Proving Temple's hypothesis for ¹Σ⁺, ³Σ⁺, ³Π and ¹Π in LiHe³⁺ at R = 3 bohr

Two electrons move in the continuum around fixed nuclei: Li and He are a distance R apart, where R = 3. In atomic units Ĥ = h₁ + h₂ + 1/r₁₂, with h = −∇²/2 − 3/r_Li − 2/r_He. Energies omit the nuclear repulsion, 6/3 = 2. The point group is C∞v, of whose rotations about the z axis only multiples of 45° are used to sort the states. In each of the sectors ¹Σ⁺ (totally symmetric), ³Σ⁺, ³Π (transforming like x) and ¹Π, the levels are E₀ ≤ E₁ ≤ …, with each multiplet counted once. How much repulsion must a bound on E₁ keep for Temple's inequality to bound E₀?

Bounds are rounded outwards (lower ones and ρ down, upper ones up). Gaps and widths come from the printed numbers, and the gaps are rounded up.

For a normalized ψ of K symmetrized correlated Gaussians, λ = ⟨Ĥ⟩ is an upper bound and r = (Ĥ − λ)ψ is the residual. If λ < ρ ≤ E₁, then (Ĥ − E₀)(Ĥ − ρ) ≥ 0, which gives Temple's E₀ ≥ λ − ‖r‖²/(ρ − λ). Even with half its kinetic energy, h is certified to stay above −10.9. So with T the electrons' kinetic energy and any s > 0, Ĥ + c ≥ (T + s)/2 for c = 21.8 + s/2. Dividing the product by Ĥ + c discounts the residual's short wavelengths, and gives the weighted bound E₀ ≥ λ − μ(ρ + c)/(ρ − λ) for a certified μ ≥ 2⟨r|(T + s)⁻¹|r⟩. Both norms are rounded up far enough to cover the rounding of λ.

The states of h below −0.562 are counted by the eigenvalues above 1 of its Birman–Schwinger kernel. Expanding that in 1300 Sturmians, with a bound on the rest, shows that eigenvalue number 32 is at most 0.981, so there are only 31: 11×σ + 6×π + 3×δ + φ. Gaussian orbitals |i⟩ approximate those, and 8×σ + 4×π + δ more, marked °, allow for correlation. Bounds on their residuals prove h ≥ Σ eᵢ|i⟩⟨i| − 0.562(1 − P), where P projects on all 49. These are the main ones used below, with their radius about the centre of charge, their mean inverse distance from each kind of centre (which shows where they sit) and their e:

orbital | √⟨r²⟩ | ⟨1/r_Li⟩ | ⟨1/r_He⟩ | e
1σ | 1.32 | 3.00 | 0.33 | −5.172
2σ | 1.91 | 0.35 | 1.96 | −3.022
3σ | 1.57 | 0.76 | 0.62 | −1.940
1π | 1.98 | 0.74 | 0.36 | −1.782
4σ | 2.6 | 0.78 | 0.26 | −1.627
2π | 2.6 | 0.42 | 0.55 | −1.338
5σ | 3.4 | 0.29 | 0.54 | −1.209
6σ | 2.7 | 0.49 | 0.53 | −1.005
7σ | 3.8 | 0.36 | 0.37 | −0.956
3π | 4.0 | 0.36 | 0.25 | −0.937
4π | 3.4 | 0.35 | 0.37 | −0.862
5π | 4.9 | 0.26 | 0.29 | −0.746
7π° | 2.8 | 0.71 | 0.48 | −0.453
8π° | 3.5 | 0.41 | 0.80 | −0.309
15σ° | 3.5 | 0.68 | 0.44 | −0.236
10π° | 1.7 | 1.92 | 0.35 | 1.026

Without repulsion a configuration has its bare energy, the sum of its e. A state with an electron outside P is only known to lie above −5.172 − 0.562 = −5.734, a ceiling on every bound from these orbitals. Bazley's projection restores part of the repulsion: by Cauchy–Schwarz, 1/r₁₂ is at least the operator that is (Q r₁₂ Q)⁻¹ on a set Q of configurations and 0 elsewhere, so that replacement lowers every level. A bound is set either by an eigenvalue of the matrix inside Q or by something left outside. Q starts from the lowest two configurations. Each later step adds the lowest one outside if that holds the bound down, and otherwise the one that gains most at that step. The first few give a certificate: with their bare energies D on a diagonal and a rounded matrix M ≥ Q r₁₂ Q, completing squares in D + M⁻¹ − x leaves as many negative ones as there are eigenvalues below x. That is done with the exact M⁻¹ and shown rounded, without terms under 0.0005, and rounding M and x can leave it a little below the table's row for the same configurations. The conclusions use each table's last row, and not these short certificates. Each table also shows how far below λ the two bounds on E₀ fall with that ρ, rounded up.

¹Σ⁺ has 19·20/2 (σ⊗σ) + 10·11/2 (π⊗π) + 4·5/2 (δ⊗δ) + 1·2/2 (φ⊗φ) = 256 configurations. With K = 128 (11 s), λ = −8.6191686, ‖r‖² = 0.384, s = 5, c = 24.3 and μ = 1.27×10⁻⁶.

added to Q | its bare energy | ρ set by | ρ | ρ − λ | Temple gap | weighted gap
nothing |  | 1σ 2σ | −8.194 | 0.4251686 | 0.904 | 0.0000482
(1σ)² | −5.172 − 5.172 = −10.344 | 1σ 2σ | −8.194 | 0.4251686 | 0.904 | 0.0000482
1σ 2σ | −5.172 − 3.022 = −8.194 | Q's matrix | −7.860 | 0.7591686 | 0.506 | 0.0000276
1σ 3σ | −5.172 − 1.940 = −7.112 | Q's matrix | −7.856 | 0.7631686 | 0.504 | 0.0000274
1σ 5σ | −5.172 − 1.209 = −6.381 | Q's matrix | −7.854 | 0.7651686 | 0.502 | 0.0000273
2σ 3σ | −3.022 − 1.940 = −4.962 | Q's matrix | −7.853 | 0.7661686 | 0.502 | 0.0000273
2σ 4σ | −3.022 − 1.627 = −4.649 | Q's matrix | −7.852 | 0.7671686 | 0.501 | 0.0000273
all 256 |  | Q's matrix | −7.846 | 0.7731686 | 0.497 | 0.0000271

Dropping the repulsion already gives ρ > λ. For the first three, with x = −7.856:

rows of M | rows of M⁻¹, to four decimals | diagonal of D + M⁻¹ − x
0.730  −0.039  −0.141 | 1.3932  0.0310  0.1121 | −1.0948
−0.039  2.999  −0.345 | 0.0310  0.3415  0.0661 | 0.0035
−0.141  −0.345  1.847 | 0.1121  0.0661  0.5623 | 1.3063

The quadratic form is about 1.306(v₃ + 0.086v₁ + 0.051v₂)² − 1.104(v₁ − 0.023v₂)² + 0.0007v₂². Outside Q nothing is below 1σ 4σ at −6.799, so E₁ ≥ −7.856.

³Σ⁺ has 19·18/2 (σ⊗σ) + 10·9/2 (π⊗π) + 4·3/2 (δ⊗δ) = 222 configurations. With K = 128 (9.5 s), λ = −7.8408830, ‖r‖² = 0.406, s = 5, c = 24.3 and μ = 3.57×10⁻⁶.

added to Q | its bare energy | ρ set by | ρ | ρ − λ | Temple gap | weighted gap
nothing |  | 1σ 3σ | −7.112 | 0.7288830 | 0.558 | 0.0000842
1σ 2σ | −5.172 − 3.022 = −8.194 | 1σ 3σ | −7.112 | 0.7288830 | 0.558 | 0.0000842
1σ 3σ | −5.172 − 1.940 = −7.112 | 1σ 4σ | −6.799 | 1.0418830 | 0.390 | 0.0000600
1σ 4σ | −5.172 − 1.627 = −6.799 | Q's matrix | −6.580 | 1.2608830 | 0.322 | 0.0000502
1σ 6σ | −5.172 − 1.005 = −6.177 | Q's matrix | −6.570 | 1.2708830 | 0.320 | 0.0000499
1σ 7σ | −5.172 − 0.956 = −6.128 | Q's matrix | −6.565 | 1.2758830 | 0.319 | 0.0000497
1σ 15σ° | −5.172 − 0.236 = −5.408 | Q's matrix | −6.561 | 1.2798830 | 0.318 | 0.0000495
all 222 |  | Q's matrix | −6.531 | 1.3098830 | 0.310 | 0.0000485

Dropping the repulsion already gives ρ > λ. For the first three, with x = −6.581:

rows of M | rows of M⁻¹, to four decimals | diagonal of D + M⁻¹ − x
3.001  −0.332  −0.036 | 0.3399  0.0595  0.0105 | −1.2731
−0.332  1.919  −0.127 | 0.0595  0.5338  0.0369 | 0.0028
−0.036  −0.127  1.894 | 0.0105  0.0369  0.5307 | 0.3127

The quadratic form is about −1.273(v₁ − 0.047v₂ − 0.008v₃)² + 0.313(v₃ + 0.120v₂)² + 0.0011v₂². Outside Q nothing is below 1σ 5σ at −6.381, so E₁ ≥ −6.581, against the table's −6.580.

³Π has 19·10 (σ⊗π) + 10·4 (π⊗δ) + 4·1 (δ⊗φ) = 234 configurations. With K = 256 (48 s), λ = −6.375562, ‖r‖² = 0.452, s = 5, c = 24.3 and μ = 9.00×10⁻⁶. This ψ also reaches ³Φ, which Bazley's bound puts above −5.734.

added to Q | its bare energy | ρ set by | ρ | ρ − λ | Temple gap | weighted gap
nothing |  | 1σ 2π | −6.510 | −0.134438 | no bound | no bound
1σ 1π | −5.172 − 1.782 = −6.954 | Q's matrix | −6.407 | −0.031438 | no bound | no bound
1σ 2π | −5.172 − 1.338 = −6.510 | Q's matrix | −6.141 | 0.234562 | 1.93 | 0.000697
1σ 5π | −5.172 − 0.746 = −5.918 | Q's matrix | −6.135 | 0.240562 | 1.88 | 0.000680
1σ 4π | −5.172 − 0.862 = −6.034 | Q's matrix | −6.132 | 0.243562 | 1.86 | 0.000672
1σ 7π° | −5.172 − 0.453 = −5.625 | Q's matrix | −6.128 | 0.247562 | 1.83 | 0.000661
1σ 10π° | −5.172 + 1.026 = −4.146 | Q's matrix | −6.125 | 0.250562 | 1.81 | 0.000653
all 234 |  | Q's matrix | −6.110 | 0.265562 | 1.71 | 0.000617

In this order it takes two configurations to lift ρ above λ. For the first three, with x = −6.136:

rows of M | rows of M⁻¹, to four decimals | diagonal of D + M⁻¹ − x
1.827  −0.455  −0.108 | 0.5710  0.0895  0.0230 | −0.2470
−0.455  3.052  −0.582 | 0.0895  0.3492  0.0430 | −0.0248
−0.108  −0.582  4.955 | 0.0230  0.0430  0.2074 | 0.4254

The quadratic form is about 0.425(v₃ + 0.054v₁ + 0.101v₂)² − 0.248(v₁ − 0.351v₂)² + 0.0015v₂². Outside Q nothing is below 1σ 3π at −6.109, so E₁ ≥ −6.136, against the table's −6.135.

¹Π has 19·10 (σ⊗π) + 10·4 (π⊗δ) + 4·1 (δ⊗φ) = 234 configurations. With K = 256 (48 s), λ = −6.350578, ‖r‖² = 0.451, s = 5, c = 24.3 and μ = 8.85×10⁻⁶. This ψ also reaches ¹Φ, which Bazley's bound puts above −5.734.

added to Q | its bare energy | ρ set by | ρ | ρ − λ | Temple gap | weighted gap
nothing |  | 1σ 2π | −6.510 | −0.159422 | no bound | no bound
1σ 1π | −5.172 − 1.782 = −6.954 | Q's matrix | −6.380 | −0.029422 | no bound | no bound
1σ 2π | −5.172 − 1.338 = −6.510 | Q's matrix | −6.123 | 0.227578 | 1.99 | 0.000707
1σ 5π | −5.172 − 0.746 = −5.918 | Q's matrix | −6.116 | 0.234578 | 1.93 | 0.000687
1σ 10π° | −5.172 + 1.026 = −4.146 | 1σ 3π | −6.109 | 0.241578 | 1.87 | 0.000667
1σ 3π | −5.172 − 0.937 = −6.109 | Q's matrix | −6.109 | 0.241578 | 1.87 | 0.000667
1σ 8π° | −5.172 − 0.309 = −5.481 | Q's matrix | −6.104 | 0.246578 | 1.83 | 0.000654
all 234 |  | Q's matrix | −6.086 | 0.264578 | 1.71 | 0.000610

In this order it takes two configurations to lift ρ above λ. For the first three, with x = −6.117:

rows of M | rows of M⁻¹, to four decimals | diagonal of D + M⁻¹ − x
1.740  −0.493  −0.130 | 0.6063  0.1041  0.0284 | −0.2307
−0.493  3.034  −0.592 | 0.1041  0.3553  0.0452 | −0.0377
−0.130  −0.592  4.949 | 0.0284  0.0452  0.2082 | 0.4072

The quadratic form is about 0.407(v₃ + 0.070v₁ + 0.111v₂)² − 0.233(v₁ − 0.434v₂)² + 0.0011v₂². Outside Q nothing is below 1σ 3π at −6.109, so E₁ ≥ −6.117, against the table's −6.116.

Below, E₀ is enclosed by λ and the smallest gap. Separate Ritz calculations bound E₁ from above. The width of E₀'s enclosure is given relative to the ionization energy (the ion's ground energy, from a separate trial function, less this level's upper bound: −5.168 + 8.619 = 3.451 for ¹Σ⁺, −5.168 + 7.840 = 2.672 for ³Σ⁺, −5.168 + 6.375 = 1.207 for ³Π, −5.168 + 6.350 = 1.182 for ¹Π).

sector | leading configurations of E₀ → E₁ (uncertified) | E₀ | width | E₁ | E₁ − E₀
¹Σ⁺ | (1σ)² (96%) → 1σ 2σ (99%) | [−8.6191957, −8.6191686] | 0.00079% | [−7.846, −7.837] | [0.773, 0.783]
³Σ⁺ | 1σ 2σ (over 99%) → 1σ 3σ (93%) | [−7.8409315, −7.8408830] | 0.0018% | [−6.531, −6.521] | [1.309, 1.320]
³Π | 1σ 1π (81%) → 1σ 2π (77%) | [−6.376179, −6.375562] | 0.051% | [−6.11, −6.097] | [0.265, 0.280]
¹Π | 1σ 1π (71%) → 1σ 2π (67%) | [−6.351188, −6.350578] | 0.052% | [−6.086, −6.068] | [0.264, 0.284]

The second Ritz value of ψ's Gaussians, −6.498 in ³Σ⁺, is above E₁ and would be a false ρ. The lowest triplet is ³Σ⁺, as the same methods give ³Π ≥ −6.376179, ³Δ ≥ −5.882 and at least −5.734 in every other sector.